Spin-3/2 Ising model on the honeycomb lattice, with J₁, J₂, h and D

The infinite honeycomb lattice consists of the integer points (x, y) with x − y not divisible by 3, with metric R² = x² + xy + y². Each site has a doubled spin S = ±1 or ±3, and H = Σ J SᵢSⱼ + Σ D Sᵢ² − Σ h Sᵢ, counting each pair once, with couplings labelled by symmetry class.

class | R² | example | pairs per site
1 | 1 | (1,0) to (0,1) | 3/2
2 | 3 | (2,0) to (0,1) | 3

Bound the ground-state energy per site, E₀, for (J₁, J₂, h, D) = (6, 2, 21, 7), (20, 19, 449, 36), (8, 6, 19, 14), (2, 1, 15, 1), (4, 3, 27, 1), (6, 7, 147, 10) and (10, 3, 23, 11).

With spatial averages M = ⟨S⟩, Q = ⟨S²⟩ and C = ⟨SᵢSⱼ⟩, the energy per site is E = (3/2)J₁C₁ + 3J₂C₂ − hM + DQ. An inequality that holds in every state of a small cluster can be averaged over all the cluster's symmetry images. That makes it a linear constraint on these moments in any configuration, periodic or not. Below, a, b, c, … are the values on a cluster's sites, in order, and brackets give the classes of their pairs. Each step adds a constraint that the last optimum violates, and minimizes E again. The steps were picked from a wider search, with the final certificate known.

For (6, 2, 21, 7), E = −21M + 7Q + 9C₁ + 6C₂. Term by term, E ≥ −191 at the moments (M, Q, C₁, C₂) = (3, 1, −9, −9).
On the site a (1,0), ⟨(a−2)²⟩ = 4 − 4M + Q ≥ 1, as the sum is odd, so L₁ = 3 − 4M + Q ≥ 0. It was −8 at the last optimum; now linear programming gives E ≥ −149 at (1, 1, −9, −9).
On (1,0), (0,1) [in class 1], (a+b−1)² ≥ 1 gives L₂ = −2M + Q + C₁ ≥ 0. It was −10; now E ≥ −81 at (3, 9, −3, −9).
On (2,0), (0,1) [in class 2], (a+b−1)² ≥ 1 gives L₃ = −2M + Q + C₂ ≥ 0. It was −6; now E ≥ −72 at (0, 9, −9, −9).
On the triangle a (1,0), b (2,0), c (0,1) [ab, ac in class 1; bc in 2], (a+b+c−2)² ≥ 1 gives L₄ = 3 − 12M + 3Q + 4C₁ + 2C₂ ≥ 0. It was −24; now E ≥ −75/2 at (−3, 3, −15/2, −9).
On the centred triangle a (1,−1), b (1,0), c (2,0), d (0,1) [ab, bc, bd in 1; ac, ad, cd in 2], ⟨(a+b+c+d−1)²⟩ = 1 − 8M + 4Q + 6C₁ + 6C₂ ≥ 1, so L₅ = −4M + 2Q + 3C₁ + 3C₂ ≥ 0. It was −63/2; now E ≥ −7/2 at (1/2, 1, 0, 0).
The certificate is E + 7/2 = (23/24)L₂ + (7/24)L₃ + (7/6)L₄ + (9/8)L₅, in which no term is negative. From above, a search of periodic cells suggests S = −1 at (0,1), (2,1); otherwise S = +1, with periods (2,2), (−2,4) (8-site 2×2 cell). Per cell SᵢSⱼ sums to 0 over 12 and 0 over 24 pairs, which matches the optimum, so E₀ = −7/2.
Relative to the ordering energy (a uniformly random configuration’s energy minus this one’s), 35 + 7/2 = 77/2, the gap went 487%, 378%, 201%, 178%, 88%, 0, and dropping one constraint reopens it to 5.0% (L₂), 45% (L₄) or 88% (L₅). Dropping just L₃ costs nothing. The simpler choice of S = −1 where x ≡ 0 mod 3; otherwise S = +1 (6-site √3×√3 cell) has moments (1/3, 1, 1/9, −1/3), so the certificate's nonzero terms are L₂ = 4/9 and L₄ = 16/9, and it lies (23/24)·(4/9) + (7/6)·(16/9) = 5/2 above the lower bound.

For (20, 19, 449, 36), E = −449M + 36Q + 30C₁ + 57C₂. With L₁ to L₅, E ≥ −1104 at (3, 9, 3, −3).
On the sites of L₃, (a+b−3)² ≥ 1 gives L₆ = 4 − 6M + Q + C₂ ≥ 0. It was −8; now E ≥ −768 at (3, 9, −1, 5).
On the sites of L₂, (a+b−3)² ≥ 1 gives L₇ = 4 − 6M + Q + C₁ ≥ 0. It was −6; now E ≥ −661 at (2, 9, −1, −1).
On (2,0), (0,1), (1,2) [all pairs in class 2], (a+b+c−6)² ≥ 1 gives L₈ = 35 − 36M + 3Q + 6C₂ ≥ 0. It was −16; now E ≥ −4727/9 at (16/9, 9, −7/3, 1/3).
On the sites of L₅, ⟨(a+b+c+d−7)²⟩ = 49 − 56M + 4Q + 6C₁ + 6C₂ ≥ 1, so L₉ = 24 − 28M + 2Q + 3C₁ + 3C₂ ≥ 0. It was −124/9; now E ≥ −400 at (5/3, 11/3, 25/9, 7/3).
The certificate is E + 400 = (7/4)L₁ + (3/2)L₆ + (17/4)L₈ + 10L₉. Take S = +3 where y ≡ 0 mod 3; otherwise S = +1 (6-site √3×√3 cell). Per cell SᵢSⱼ sums to 25 over 9 and 42 over 18 pairs, which matches the optimum, so E₀ = −400.
Relative to the ordering energy, 180 + 400 = 580, the gap went 121%, 63%, 45%, 22%, 0, and dropping one constraint reopens it to 0.20% (L₁), 0.23% (L₆), 12% (L₈) or 22% (L₉). For general couplings the multipliers are (h − 5J₁ − 18J₂)/4 on L₁, (4J₁ + 12J₂ − h + 4D)/2 on L₆, (h − 7J₁ − 6J₂ − 4D)/12 on L₈ and J₁/2 on L₉. Varying h alone, the proof holds for 442 ≤ h ≤ 452. Above 452 the structure is beaten by S = +3 where x + y ≡ 0 mod 2; otherwise S = +1 (4-site cell), with moments (2, 5, 11/3, 11/3).

For (8, 6, 19, 14), E = −19M + 14Q + 12C₁ + 18C₂. With L₁ to L₉, E ≥ −27 at (−3, 1, 7/3, −7).
On the sites of L₂, (a+b+1)² ≥ 1 gives L₁₀ = 2M + Q + C₁ ≥ 0. It was −8/3, but (−3, 3, 3, −9) still reaches −27.
On the sites of L₈, (a+b+c)² ≥ 1 gives L₁₁ = −1 + 3Q + 6C₂ ≥ 0. It was −46; now E ≥ 3 at (1/3, 1, 1/9, −1/3).
The certificate is E − 3 = (3/2)L₃ + 4L₅ + (3/4)L₁₁ + (9/4)(−1 + Q). Take S = −1 where x ≡ 0 mod 3; otherwise S = +1 (6-site √3×√3 cell). Per cell SᵢSⱼ sums to 1 over 9 and −6 over 18 pairs, which matches the optimum, so E₀ = 3.
Relative to the ordering energy, 70 − 3 = 67, the gap went 45%, 45%, 0, and dropping one constraint reopens it to 1.2% (L₃), 47% (L₅) or 45% (L₁₁). For general couplings the multipliers are (h − 2J₁)/2 on L₃, J₁/2 on L₅, (6J₂ − J₁ − h)/12 on L₁₁ and (J₁ − 6J₂ − h + 4D)/4 on (−1 + Q). Varying h alone, the proof holds for 16 ≤ h ≤ 28. Below 16 the structure is beaten by S = −1 where x + y ≡ 0 mod 2; otherwise S = +1 (4-site cell), with moments (0, 1, −1/3, −1/3). Above 28 it is beaten by S = −1 at (0,1), (2,1); otherwise S = +1, with periods (2,2), (−2,4) (8-site 2×2 cell), with moments (1/2, 1, 0, 0).

For (2, 1, 15, 1), E = −15M + Q + 3C₁ + 3C₂. With L₁ to L₁₁, E ≥ −20 at (1, 9, −13/3, −1/3).
On the sites of L₅, ⟨(a+b+c+d−3)²⟩ = 9 − 24M + 4Q + 6C₁ + 6C₂ ≥ 1, so L₁₂ = 4 − 12M + 2Q + 3C₁ + 3C₂ ≥ 0. It was −4; now E ≥ −67/4 at (5/4, 9, −31/6, 17/6).
On the sites of L₅, ⟨(a+b+c+d−5)²⟩ = 25 − 40M + 4Q + 6C₁ + 6C₂ ≥ 1, so L₁₃ = 12 − 20M + 2Q + 3C₁ + 3C₂ ≥ 0. It was −2; now E ≥ −16 at (1, 9, −17/3, 7/3).
On the centred triangle a (1,−1), b (1,0), c (2,0), d (0,1), add these lines, whose means follow the arrows:
  −3(a + b + c + d) → −12M
  ab + bc + bd → 3C₁
  ac + ad + cd → 3C₂
Over 4⁴ states the least sum is −18, so L₁₄ = 6 − 4M + C₁ + C₂ ≥ 0. It was −4/3; now E ≥ −14 at (1, 7, −4, 2).
The certificate is E + 14 = (1/8)L₁₂ + (3/8)L₁₃ + (3/2)L₁₄. Take S = −3 at (0,1), (2,1); S = +1 at (2,0), (0,2); otherwise S = +3, with periods (2,2), (−2,4) (8-site 2×2 cell). Per cell SᵢSⱼ sums to −12 over 12 and −24 over 24 pairs, and the moments are (1, 7, −1, −1), so E₀ = −14.
Relative to the ordering energy, 5 + 14 = 19, the gap went 32%, 14%, 11%, 0, and dropping one constraint reopens it to 1.3% (L₁₂), 3.9% (L₁₃) or 11% (L₁₄). The simpler choice of S = −3 where x + y ≡ 0 mod 3; otherwise S = +3 (6-site √3×√3 cell) has moments (1, 9, 1, −3), so the certificate's nonzero terms are L₁₂ = 4 and L₁₃ = 4, and it lies (1/8)·4 + (3/8)·4 = 2 above the lower bound.

For (4, 3, 27, 1), E = −27M + Q + 6C₁ + 9C₂. With L₁ to L₁₄, E ≥ −43 at (1, 9, 7/3, −13/3).
On the sites of L₈, (a+b+c−2)² ≥ 1 gives L₁₅ = 1 − 4M + Q + 2C₂ ≥ 0. It was −8/3; now E ≥ −41 at (1/3, 9, −1/3, −13/3).
On the sites of L₈, ab + ac + bc ≥ −9 in all 4³ states, so L₁₆ = 3 + C₂ ≥ 0. It was −4/3; now E ≥ −79/2 at (1/2, 7, −1, −3).
On a (1,−1), b (1,0), c (2,0), d (0,1), e (2,1), f (0,2), add:
  −4(e + f) − 18(a + b + c + d) → −80M
  3(a² + b² + c² + d²) + e² + f² → 14Q
  6(ab + bc + bd) → 18C₁
  8(ac + ad + cd) + 4(be + bf + ef) → 36C₂
Over 4⁶ states the least sum is −60, so L₁₇ = 30 − 40M + 7Q + 9C₁ + 18C₂ ≥ 0. It was −4; now E ≥ −118/3 at (2/3, 23/3, −1/3, −3).
The certificate is E + 118/3 = (45/8)L₁₄ + (17/24)L₁₅ + (29/24)L₁₆ + (1/24)L₁₇. Take S = −3 where x + y ≡ 0 mod 3; otherwise S = +3 (6-site √3×√3 cell). Per cell SᵢSⱼ sums to 9 over 9 and −54 over 18 pairs, and the moments are (1, 9, 1, −3), so −118/3 ≤ E₀ ≤ −39. The gap, (1/24)·8 = 1/3, comes from L₁₇ = 8. The search did not close it.
Relative to the ordering energy, 5 + 39 = 44, the gap went 9.1%, 4.5%, 1.1%, 0.76%, and dropping one constraint widens it to 15% (L₁₄), 3.3% (L₁₅), 3.9% (L₁₆) or 1.1% (L₁₇). The simpler choice of S = −3 where x + y ≡ 0 mod 2; otherwise S = +3 (4-site cell) has moments (0, 9, −3, −3), so the certificate's nonzero terms are L₁₅ = 4 and L₁₇ = 12, and it lies (17/24)·4 + (1/24)·12 = 10/3 above the lower bound.

For (6, 7, 147, 10), E = −147M + 10Q + 9C₁ + 21C₂. With L₁ to L₁₇, E ≥ −293/2 at (3/2, 9, 4/3, −4/3).
On the sites of L₃, −3a − 3b + ab ≥ −9 in all 4² states, so L₁₈ = 9 − 6M + C₂ ≥ 0. It was −4/3; now E ≥ −847/6 at (3/2, 19/3, 16/9, 0).
On a cluster of 4 sites, optimized weights (not listed), checked on all 4⁴ states, give L₁₉ = 54 − 66M + 5Q + 6C₁ + 9C₂ ≥ 0. It was −8/3; now E ≥ −829/6 at (11/6, 19/3, 26/9, 2).
The certificate is E + 829/6 = (23/24)L₈ + (3/4)L₉ + (23/8)L₁₈ + (9/8)L₁₉. Take S = −1 where 10x − y ≡ 1, 4, 26, 29 mod 30; S = +1 for 2, 7, 23, 28; otherwise S = +3 (20-site cell). Per cell SᵢSⱼ sums to 86 over 30 and 124 over 60 pairs, and the moments are (9/5, 29/5, 43/15, 31/15), so −829/6 ≤ E₀ ≤ −687/5. The gap, (23/8)·(4/15) = 23/30, comes from L₁₈ = 4/15. The search did not close it.
Relative to the ordering energy, 50 + 687/5 = 937/5, the gap went 4.9%, 2.0%, 0.41%, and dropping one constraint widens it to 2.5% (L₈), 1.2% (L₉), 2.5% (L₁₈) or 2.0% (L₁₉). The simpler choice of S = +1 where 7x − y ≡ 2, 8 mod 21; S = −1 for 5, 7, 10; otherwise S = +3 (14-site cell) has moments (13/7, 43/7, 61/21, 7/3), so the certificate's nonzero terms are L₈ = 4/7, L₁₈ = 4/21 and L₁₉ = 4/7, and it lies (23/24)·(4/7) + (23/8)·(4/21) + (9/8)·(4/7) = 73/42 above the lower bound.

For (10, 3, 23, 11), E = −23M + 11Q + 15C₁ + 9C₂. With L₁ to L₁₉, E ≥ −9 at (0, 9, −9, 3).
On the sites of L₅, ⟨(a+2b+c+d−2)²⟩ = 4 − 20M + 7Q + 12C₁ + 6C₂ ≥ 1, so L₂₀ = 3 − 20M + 7Q + 12C₁ + 6C₂ ≥ 0. It was −24; now E ≥ −1 at (0, 1, −1, 1/3).
On a (1,−1), b (−1,0), c (1,0), d (2,0), e (0,1) [ac, cd, ce in 1; ab, ad, ae, be, de in 2; bc in a further class 3, with R² = 4; bd in a further class 5, with R² = 9], ⟨(a−b+2c+d+e−1)²⟩ = 1 − 8M + 8Q + 12C₁ + 2C₂ − 4C₃ − 2C₅ ≥ 1, so −4M + 4Q + 6C₁ + C₂ − 2C₃ − C₅ ≥ 0. On the regular hexagon a (1,0), b (2,0), c (0,1), d (2,1), e (0,2), f (1,2) [ab, ac, bd, ce, df, ef in 1; ad, ae, bc, bf, cf, de in 2; af, be, cd in 3], ⟨(a+b+c+d+e+f−1)²⟩ = 1 − 12M + 6Q + 12C₁ + 12C₂ + 6C₃ ≥ 1, so −2M + Q + 2C₁ + 2C₂ + C₃ ≥ 0. On a (1,−1), b (1,0), c (2,0), d (2,1), e (3,1), f (0,2) [ab, bc, cd, de in 1; ac, bd, bf, ce, df in 2; cf in 3; ad, af, be, ef in a further class 4, with R² = 7; ae in a further class 6, with R² = 12], ⟨(a+b+c+d+e−f−1)²⟩ = 1 − 8M + 6Q + 8C₁ + 2C₂ − 2C₃ + 2C₆ ≥ 1, so −4M + 3Q + 4C₁ + C₂ − C₃ + C₆ ≥ 0. On a (−1,0), b (1,0), c (2,0), d (−1,1), e (0,1), f (1,2) [ad, bc, be, de in 1; ae, bd, ce, cf, ef in 2; ab, bf in 3; cd, df in 4; ac in 5; af in 6], ⟨(a+b+c+d+e−f−1)²⟩ = 1 − 8M + 6Q + 8C₁ + 2C₂ + 2C₅ − 2C₆ ≥ 1, so −4M + 3Q + 4C₁ + C₂ + C₅ − C₆ ≥ 0. Adding these four with weights 1, 3, 1 and 1 cancels C₃, C₅ and C₆ and leaves L₂₁ = −18M + 13Q + 20C₁ + 9C₂ ≥ 0. It was −4; now E ≥ −3/4 at (1/4, 1, −1/2, 1/6).
The certificate is E + 3/4 = (61/16)L₂ + (37/16)L₅ + (1/4)L₂₀ + (1/16)L₂₁. Take S = −1 where 2x − 5y ≡ 1, 2, 5, 13, 16, 17 mod 24; otherwise S = +1 (16-site cell). Per cell SᵢSⱼ sums to −12 over 24 and 8 over 48 pairs, which matches the optimum, so E₀ = −3/4.
Relative to the ordering energy, 55 + 3/4 = 223/4, the gap went 15%, 0.45%, 0, and dropping one constraint reopens it to 1.5% (L₅), 1.1% (L₂₀) or 0.45% (L₂₁). Dropping just L₂ costs nothing. As Q = 1 + 2L₂ + (2/3)L₅ − (1/3)L₂₀, and Q ≥ 1 always, any configuration within ε of E₀ has 1 ≤ Q ≤ 1 + (32/61)ε.

The searches whose results were kept took 0.8 s.